Three charges: a two-sided bound from Temple's inequality, and the terms that raise the lower bound

Particles 1, 2 and 3 move with masses 1, 1 and 4 and charges −1, −1 and 4, and their centre of mass is at rest. The distances of 1 and 2 from 3 are a and b, and from each other u. Throughout, ∇² stands for Σ∇ᵢ²/mᵢ and ∇f·∇g for Σ∇ᵢf·∇ᵢg/mᵢ, summed over the moving particles. E is the ground-state energy. In units with ħ = 1, in which the Coulomb energy of unit charges at unit distance is 1,
  H = −∇²/2 + V, with V = −4/a − 4/b + 1/u.
The task is to bound E from both sides, without a basis set. Proved bounds are rounded outwards at each step, starting from unrounded values. The window and the final percentages come from the printed energies, and a number after “at most” is rounded up.

Use Hylleraas's coordinates s = a + b, t = a − b and u. Let p = ab, and let c = (a² + b² − u²)/(2ab) be the cosine of the angle at 3. So V = 1/u − 4s/p, and the configurations are |t| ≤ u ≤ s. The lowest state is unique and has no nodes, so it is a function of s, t and u that is even in t. With Δ = ∇²,
  |∇s|² = 5/2 + c/2, |∇t|² = 5/2 − c/2, |∇u|² = 2, ∇s·∇t = 0, ∇s·∇u = s(1 − c)/u, ∇t·∇u = t(1 + c)/u, Δs = 5s/(2p), Δt = −5t/(2p), Δu = 4/u.

Let E₁ be the next level among states of this form, or the start of their continuum if there is none. On these states (H − E)(H − E₁) ≥ 0, as no level lies between. For a trial state with mean ⟨H⟩ < E₁ and variance σ² = ⟨H²⟩ − ⟨H⟩², that gives
  ⟨H⟩ − σ²/(E₁ − ⟨H⟩) ≤ E ≤ ⟨H⟩ (Temple's inequality).
E₁ may be replaced by a proved lower bound that is still above ⟨H⟩, but not by a variational estimate, which is too high. So first bound E₁ from below.

Leaving out the nonnegative term 1/u can only lower each level. What is left is K = −∇²/2 − 4/a − 4/b. Leaving out particle 3's kinetic energy can only lower its levels. The two particles then move independently in hydrogen-like orbitals of energy −8/n², and the two lowest states of this symmetry are 1s² and 1s2s. This proves E₁ ≥ −10.

So use E₁ ≥ −10. Now take ψ = P exp(−S). For any function g,
  H(g exp(−S)) = (Wg + ∇S·∇g − Δg/2) exp(−S), with W = V + ΔS/2 − |∇S|²/2.
The variance is the mean square of Hψ/ψ − ⟨H⟩, the deviation of the local energy. Each round shows how much of it lies in a few regions, but chooses its term by scanning a fixed list of 25 terms for P and 1 for S. A constant in a denominator is tried at two values, and the better is used. Terms are ranked by the lower bound that they give. The best term, one of the next four, the one with the lowest ⟨H⟩ and a few drawn at random are shortlisted and optimized more thoroughly, and the best of them is kept. A large variational calculation, which is no part of the proof, is done first to set the regions and the constants, to measure gains and to judge when to stop.
The tables below are only computed. Those of the shortlists use unrounded values, and leave out near-ties with the best. For each state that is kept, P is optimized again after S is rounded, and ⟨H⟩ and σ² are enclosed by quadrature with rigorous error bounds.

Start with S = 3.05s and P = 1. The local energy is
  W = 1/u − 11.628125 − 0.1875s/p − 2.325625c,
so its mean and variance follow from those of its terms, which are shown rounded:
  term | mean | covariances with the terms so far
  1/u | 1.9063 | 2.568
  s/p | 6.1000 | 2.326, 18.61
  c | 0.00000 | 0.3812, 0.000, 0.3333
Then ⟨H⟩ ≈ −10.8656 and σ² ≤ 2.38. Temple's correction is at most 2.38/0.865 ≤ 2.76, which proves −13.63 ≤ E ≤ −10.865.

Round 1. Of six regions, which may overlap, those with the most variance are:
  region | probability | share of σ² | mean deviation there
  u < 0.3 | 10% | 45% | 1.3
  s < 0.5 | 9% | 30% | 0.9
  c > 0.9 | 5% | 42% | 0.4
With S = αs, some shortlisted terms for P have these values of ∇S·∇g − Δg/2:
  g = u/(0.3 + u): −2/(u(0.3 + u)) + αs(1 − c)/(u(0.3 + u)) + 4/(0.3 + u)² − αs(1 − c)/(0.3 + u)² − 2u/(0.3 + u)³
  g = st⁴: 3st²(c − 5) + 15st⁴/(4p) + αt⁴(5 + c)/2
  g = t²/u: 2t²(1 + c)/u³ + (c − 5)/(2u) + 5t²/(2up) + αst²(c − 1)/u³
  g = t⁶: 15t⁴(c − 5)/2 + 15t⁶/(2p)
With all the parameters optimized again for each shortlisted term:
  term | its coefficient | ⟨H⟩ | σ² | lower bound
  u/(0.3 + u) in P | 0.16 | −10.862 | 1.52 | −12.62
  st⁴ in P | 0.016 | −10.870 | 2.33 | −13.55
  t²/u in P | 0.17 | −10.907 | 1.18 | −12.21
  t⁶ in P | no gain (meaning under about 1% of what is left to gain)
Keep t²/u in P. Rounded, S = 2.9s and P = 1 + 0.17t²/u.
Then ⟨H⟩ ≈ −10.9076 and σ² ≤ 1.19. Temple's correction is at most 1.19/0.907 ≤ 1.32, which proves −12.23 ≤ E ≤ −10.907.

Round 2. Of six regions, which may overlap, those with the most variance are:
  region | probability | share of σ² | mean deviation there
  u < 0.3 | 8% | 61% | 0.5
  s < 0.5 | 7% | 29% | −0.3
  c > 0.9 | 5% | 56% | 1.3
With S = αs, some shortlisted terms for P have these values of ∇S·∇g − Δg/2:
  g = t²u: −2t²(2 + c)/u + u(c − 5)/2 + 5t²u/(2p) + αst²(1 − c)/u
  g = t²u²: −2t²(5 + 2c) + u²(c − 5)/2 + 5t²u²/(2p) + 2αst²(1 − c)
  g = u²: 2αs(1 − c) − 6
  g = u³/s: −3u(3 + c)/s − u³(5 + c)/(2s³) + 5u³/(4sp) − αu³(5 + c)/(2s²) + 3αu(1 − c)
With all the parameters optimized again for each shortlisted term:
  term | its coefficient | ⟨H⟩ | σ² | lower bound
  t²u in P | no gain
  t²u² in P | no gain
  u/(0.3 + u) in P | 0.14 | −10.903 | 0.670 | −11.65
  u² in P | −0.073 | −10.925 | 1.04 | −12.05
  u in S | −0.050 | −10.896 | 1.13 | −12.15
  u³/s in P | −0.081 | −10.928 | 0.939 | −11.94
Keep u/(0.3 + u) in P, although u³/s in P gives a lower ⟨H⟩. Rounded, S = 2.94s and P = 1 + 0.16t²/u + 0.14u/(0.3 + u).
Then ⟨H⟩ ≈ −10.9036 and σ² ≤ 0.672. Temple's correction is at most 0.672/0.903 ≤ 0.745, which proves −11.649 ≤ E ≤ −10.903.

Round 3. Of six regions, which may overlap, those with the most variance are:
  region | probability | share of σ² | mean deviation there
  u < 0.3 | 8% | 21% | −0.3
  c < −0.8 | 10% | 26% | 1.3
  c > 0.9 | 5% | 13% | 0.1
With S = αs, some shortlisted terms for P have these values of ∇S·∇g − Δg/2:
  g = u²/s: −2(2 + c)/s − u²(5 + c)/(2s³) + 5u²/(4sp) + 2α(1 − c) − αu²(5 + c)/(2s²)
  g = su: s(c − 3)/u − 5su/(4p) + αs²(1 − c)/u + αu(5 + c)/2
  g = s²u: 2s²(c − 2)/u − u(5 + c)/2 − 5s²u/(2p) + αs³(1 − c)/u + αsu(5 + c)
  g = u⁴: 4αsu²(1 − c) − 20u²
With all the parameters optimized again for each shortlisted term:
  term | its coefficient | ⟨H⟩ | σ² | lower bound
  u² in P | −0.13 | −10.9190 | 0.339 | −11.288
  u³/s in P | −0.12 | −10.9228 | 0.273 | −11.218
  u²/s in P | −0.12 | −10.9236 | 0.346 | −11.298
  su in P | −0.075 | −10.9154 | 0.575 | −11.543
  s²u in P | −0.016 | −10.9077 | 0.649 | −11.623
  u⁴ in P | −0.019 | −10.9115 | 0.570 | −11.537
Keep u³/s in P, although u²/s in P gives a lower ⟨H⟩. Rounded, S = 2.96s and P = 1 + 0.15t²/u + 0.15u/(0.3 + u) − 0.12u³/s.
Then ⟨H⟩ ≈ −10.9215 and σ² ≤ 0.275. Temple's correction is at most 0.275/0.921 ≤ 0.299, which proves −11.221 ≤ E ≤ −10.921.

Round 4. Of six regions, which may overlap, those with the most variance are:
  region | probability | share of σ² | mean deviation there
  u < 0.3 | 9% | 43% | 0.2
  s < 0.5 | 8% | 23% | 0.11
  c > 0.9 | 5% | 33% | 0.5
With S = αs, some shortlisted terms for P have these values of ∇S·∇g − Δg/2:
  g = u: αs(1 − c)/u − 2/u
  g = u³: 3αsu(1 − c) − 12u
  g = t⁴u: −2t⁴(3 + 2c)/u + 3t²u(c − 5) + 5t⁴u/p + αst⁴(1 − c)/u
  g = t²/s: (c − 5)/(2s) − t²(5 + c)/(2s³) + 15t²/(4sp) − αt²(5 + c)/(2s²)
With all the parameters optimized again for each shortlisted term:
  term | its coefficient | ⟨H⟩ | σ² | lower bound
  u in P | no gain
  u³ in P | 0.022 | −10.9255 | 0.261 | −11.208
  1/(1 + 0.5s + 0.5t) + 1/(1 + 0.5s − 0.5t) in P | 1.6 | −10.9292 | 0.162 | −11.103
  t⁴u in P | 0.0062 | −10.9237 | 0.262 | −11.207
  t²/s in P | 0.087 | −10.9244 | 0.193 | −11.134
Keep 1/(1 + 0.5s + 0.5t) + 1/(1 + 0.5s − 0.5t) in P. Rounded, S = 2.7s and P = 1 + 0.3t²/u + 0.5u/(0.3 + u) − 0.33u³/s + 1.3(1/(1 + 0.5s + 0.5t) + 1/(1 + 0.5s − 0.5t)).
Then ⟨H⟩ ≈ −10.9288 and σ² ≤ 0.167. Temple's correction is at most 0.167/0.928 ≤ 0.180, which proves −11.109 ≤ E ≤ −10.928.

Round 5. Of six regions, which may overlap, those with the most variance are:
  region | probability | share of σ² | mean deviation there
  u < 0.3 | 8% | 28% | −0.05
  c < −0.8 | 9% | 25% | 0.32
  c > 0.9 | 5% | 23% | 0.24
With S = αs, some shortlisted terms for P have these values of ∇S·∇g − Δg/2:
  g = u/(2 + u): −2/(u(2 + u)) + αs(1 − c)/(u(2 + u)) + 4/(2 + u)² − αs(1 − c)/(2 + u)² − 2u/(2 + u)³
  g = st²u: −st²(5 + c)/u + su(c − 5)/2 + 5st²u/(4p) + αs²t²(1 − c)/u + αt²u(5 + c)/2
With all the parameters optimized again for each shortlisted term:
  term | its coefficient | ⟨H⟩ | σ² | lower bound
  u³ in P | −0.37 | −10.9340 | 0.0832 | −11.023
  u/(2 + u) in P | −0.51 | −10.9301 | 0.155 | −11.097
  u/(0.5 + s) in P | −0.60 | −10.9320 | 0.132 | −11.074
  st²u in P | 0.047 | −10.9309 | 0.150 | −11.092
Keep u³ in P. Rounded, S = 2.54s and P = 1 − 0.6t²/u − 1.4u/(0.3 + u) + 1.4u³/s − 6(1/(1 + 0.5s + 0.5t) + 1/(1 + 0.5s − 0.5t)) − 0.38u³.
Then ⟨H⟩ ≈ −10.93372 and σ² ≤ 0.0855. Temple's correction is at most 0.0855/0.933 ≤ 0.0917, which proves −11.0255 ≤ E ≤ −10.9337.
Only five rounds were planned, so stop here.

The window is 0.092 wide, at most 2.1% of the binding energy below the continuum at −6.4. The large variational calculation gives E ≈ −10.9365 and E₁ ≤ −7.33 (computed). So 97% of the window lies below E, and a better bound on E₁ could cut Temple's correction by at most 75%.